A donor in a prolate valley

The masses along x, y and z are 1, 1 and 5. In effective atomic units H = ½p_x² + ½p_y² + 0.1p_z² − 1/r. Enclose E, the second level with L_z = m = 0 and odd parity under z → −z, in the 3D continuum.

Bounds are rounded outwards (lower ones down, upper ones up), and each ε up to which W ≥ 0 is proved is rounded down. Gaps and percentages come from the printed numbers.

Lowering every inverse mass to 0.2 leaves a Coulomb level with n = 3, so E ≥ −1/(2·0.2·3²) ≥ −0.2778.

To prove E ≥ ε, show that H − ε has at most one negative eigenvalue. For a share t of the kinetic energy, write H − ε = [t(p² + λ²)/2 − 1/r] + W. The bracket is diagonal in the Sturmians, which are Coulomb functions with the common exponent λ and ⟨1/r⟩ = 1. Its entries are tλn − 1, with n = radial nodes + ℓ + 1, so only the first few are negative. W is a sum of squares ‖Xψ‖². Projecting each Xψ on a few Sturmians can only lower it, and leaves a finite matrix (Bazley–Fox).

Take t = 0.2, λ = 1.25 and ε = −0.1563, so that W = 0.4(p_x² + p_y²) + 0.00005. Drop the last term, which is positive. Let c₁ to c₁₂ be ψ's coefficients on (nℓ) = 2p, 3p, 4p, 4f, 5p, 5f, 6p, 6f, 6h, 7p, 7f, 7h. The bracket is nonnegative on all others, and on these it gives
  −0.5c₁² − 0.25c₂² + 0.25c₅² + 0.25c₆² + 0.5c₇² + 0.5c₈² + 0.5c₉² + 0.75c₁₀² + 0.75c₁₁² + 0.75c₁₂².
Projected on n ≤ 6, the term in p_x² + p_y² adds
  0.3968(c₁ + (12/25)c₂ − (2√10/125)c₃ + 0.9107c₄ − (√5/25)c₅ + (9√5/50)c₆ − (3√35/125)c₇ + (9√10/125)c₈ − (√14/50)c₁₀ + (3√3/50)c₁₁)²
  + 0.4800(c₂ + (7√10/40)c₃ − (√10/40)c₄ − (√5/12)c₅ + (3√5/8)c₆ − (√35/20)c₇ + (3√10/20)c₈ − (√14/24)c₁₀ + (√3/8)c₁₁)²
  + 0.5250(c₃ − (1/7)c₄ + (√2/3)c₅ − (√2/14)c₆ − (√14/7)c₇ + (6/7)c₈ − (√35/21)c₁₀ + (√30/14)c₁₁)²
  + 0.6234(c₄ + (5√2/24)c₆ − (1/6)c₈ + (√35/6)c₉ − (√30/72)c₁₁ + (√105/36)c₁₂)²
  + 0.4667(c₅ − (3/14)c₆ − (√70/14)c₁₀ + (3√15/14)c₁₁)²
  + 0.5952(c₆ − (√15/15)c₁₁ + (√210/15)c₁₂)².
The sum has the diagonal −0.103, 0.321, 0.673, 0.966, 0.853, 1.33, 0.700, 1.03, 1.11, 0.972, 1.22, 1.36. Eliminating c₁₂ down to c₁ gives the pivots 1.36, 1.20, 0.893, 1.08, 0.962, 0.593, 0.976, 0.583, 0.586, 0.261, 0.0047, −1.17. With only one negative pivot, E ≥ −0.1563.

Now every square is projected on n ≤ N + 1 and ℓ ≤ max ℓ + 1. The upper bound is Rayleigh–Ritz's on n ≤ N, with its own λ, and both are checked in interval arithmetic.
N | max ℓ | functions | λ | t | lower | upper | gap/binding | seconds, given λ
3 | 2 | 2 | 1.4 | 0.19 | −0.187 | −0.106 | 0.58 | 0.02
4 | 3 | 4 | 1.3 | 0.19 | −0.184 | −0.115 | 0.49 | 0.02
6 | 5 | 9 | 1.3 | 0.17 | −0.1502 | −0.1343 | 0.11 | 0.02
8 | 7 | 16 | 1.5 | 0.12 | −0.1425 | −0.1391 | 0.024 | 0.02
11 | 10 | 30 | 1.5 | 0.12 | −0.14067 | −0.14032 | 0.0025 | 0.02
15 | 11 | 54 | 2 | 0.07 | −0.140462 | −0.140422 | 2.8e-4 | 0.03
21 | 13 | 98 | 2 | 0.07 | −0.1404409 | −0.1404368 | 2.9e-5 | 0.03
29 | 16 | 168 | 2.5 | 0.044 | −0.14043849 | −0.14043805 | 3.1e-6 | 0.06
41 | 20 | 310 | 3 | 0.031 | −0.140438240 | −0.140438223 | 1.2e-7 | 0.2
The binding energy obeys 0.140438223 ≤ −E ≤ 0.140438240, and relative gaps use its lower end. The earlier lower bounds fall short of the best upper one by 97.8% (heaviest mass) and 11% (the worked projection).

At N = 21 and ε = −0.1404409, W = 0.465(p_x² + p_y²) + 0.065p_z² + 0.0004409. Without the term in p_x² + p_y², the bound is −0.43; without p_z², the bound is −0.240.

Keeping only the lowest angular momenta, at N = 21 and the same λ, with t searched afresh:
max ℓ | its weight in ψ at N = 41 (uncertified) | lower | upper
1 | 0.8629 | −0.202 | −0.106
3 | 0.1137 | −0.157 | −0.1319
5 | 0.0196 | −0.1429 | −0.1386
7 | 0.0033 | −0.14079 | −0.14012
9 | 4.9e-4 | −0.140488 | −0.140387

At N = 21 and λ = 2, a small t leaves more Sturmians with tλn < 1, and a large t makes W ≥ 0 fail sooner:
t | 1/(tλ) | W ≥ 0 is proved up to ε = | lower
0.007 | 71.4 | −0.0140 | none found
0.02 | 25.0 | −0.0400 | none found
0.04 | 12.5 | −0.0800 | −0.1404419
0.07 | 7.14 | −0.1400 | −0.1404409
0.13 | 3.85 | −0.2600 | −0.261

The best Ritz function's moments (uncertified) are ⟨1/r⟩ ≈ 0.281, ⟨x² + y²⟩ ≈ 14.6, ⟨z²⟩ ≈ 13.0, ⟨p_x² + p_y²⟩ ≈ 0.129 and ⟨p_z²⟩ ≈ 0.757.

Other levels, bounded the same way:
sector | level | lower | upper | level − E ≥ | ≤
m = 0, even in z | 1 | −0.79114 | −0.79108 | −0.65071 | −0.65064
m = 1, even in z | 1 | −0.16126 | −0.16125 | −0.02083 | −0.02081
m = 1, odd in z | 1 | −0.09822 | −0.09820 | 0.04221 | 0.04224
m = 0, odd in z | 1 | −0.29331 | −0.29329 | −0.15288 | −0.15285

Varying the mass along z:
mass along z | binding at least | at most
1.5 | 0.07076 | 0.07077
3.5 | 0.11544 | 0.11546
5 | 0.14043 | 0.14044
7 | 0.16778 | 0.16780